The spin of five strongly repelling electrons on a seven-dot piece of the triangular lattice

The dots, with one orbital each, lie on a triangular grid:

   1   2
 3   4   5   6
       7

The 10 nearest-neighbour bonds are 1–2, 3–4–5–6, 1–3, 1–4, 2–4, 2–5, 4–7 and 5–7. The Hamiltonian is H = −t Σ hᵢⱼ + U Σ nᵢ↑nᵢ↓, where hᵢⱼ = Σσ (c†ᵢσ cⱼσ + h.c.) hops along a bond. Here t = 1, so energies are in units of t.

This finite Hubbard model holds five electrons, and E(S) is its lowest energy with total spin S. Which spin does the ground state have at large U, and from which U on can that be proved?

Each U that suffices for the proof is rounded up, as are bounds marked ≤. Ratios come from the printed numbers.

The one-electron levels are −3.2755, −1.2331, −0.2048, 0, 1.1450, 1.6598 and 1.9086. The fully polarized state fills the lowest five, for an energy of −3.5684 at any U. Let T be the hopping, P project on states with no doubly occupied dot, and Q = 1 − P. At U = ∞ only PTP is left.

S | multiplets in P | in Q | lowest of T | lowest of PTP
1/2 | 105 | 385 | −9.2220 | −4.517957
3/2 | 84 | 140 | −7.9889 | −4.496323
5/2 | 21 | 0 | −3.5684 | −3.568358

The doublet wins at U = ∞, and since that state feels no repulsion, its energy E* ≈ −4.517957 is an upper bound at every U. For another spin, let γ be the height of PTP above E*, and κ the depth of T below E*, so that Q(H − E*)Q ≥ U − κ. With B = QTP, the Schur complement shows that this spin lies above E* once U > κ + ‖B(PTP − E*)⁻¹B†‖, and more crudely once U > κ + ‖B‖²/γ. For S = 3/2 the crude value is about 3.4709 + 15.783/0.021634. Keeping all of QHQ gives the exact U at which the spin passes E*. Each value is rounded up and verified (0.05 s in all), and covers every larger U. S = 5/2 has no states in Q, and stays above E*.

S | κ | γ | ‖B‖² | U that suffices: crude | with the resolvent | with all of QHQ
3/2 | 3.4709 | 0.021634 | 15.783 | 734 | 676 | 671

So the ground state is a doublet for every U ≥ 671. The crude test asks for 1.09 times that, and the resolvent for 1.01 times. The doublet's own energy is lower at finite U, and an upper bound found at one U holds for all smaller U. Using it in place of E* extends the proof a step at a time.

from U | E(1/2) ≤ | first other spin to reach it | proved down to U
671 | −4.5424 | 3/2 | 314
314 | −4.5702 | 3/2 | 196
196 | −4.6015 | 3/2 | 137
137 | −4.6370 | 3/2 | 102
102 | −4.6773 | 3/2 | 78.6
78.6 | −4.7238 | 3/2 | 62.2
62.2 | −4.7766 | 3/2 | 50.1
50.1 | −4.8369 | 3/2 | 40.9

Together these prove S = 1/2 for all U ≥ 40.9, where we stop. Uncertified values of E(S) − E*, for the spins that depend on U, are:

U | S = 1/2 | S = 3/2
10 | −1.359 | −1.147
20 | −0.755 | −0.637
50 | −0.320 | −0.259
100 | −0.163 | −0.121
200 | −0.082 | −0.050
500 | −0.033 | −0.007
1000 | −0.016 | 0.007

Other electron numbers N < 7 go the same way. Near ties at U = ∞ are left undecided.

N | E* | other S | κ | γ | ‖B‖² | U with the resolvent | with all of QHQ
2 | −5.1670 (S = 0) | 1 | −0.6584 | 0.6584 | 0.00 | 0 | 0
3 | −5.5939 (S = 1/2) | 3/2 | −0.8805 | 0.8805 | 0.00 | 0 | 0
4 | −5.4770 (S = 0) | 1 | 2.5119 | 0.0391 | 15.66 | 295 | 289
4 | the same | 2 | −0.7636 | 0.7636 | 0.00 | 0 | 0
6 | −2.856 (S = 0 or 1, within 0.01) | – | – | – | – | – | –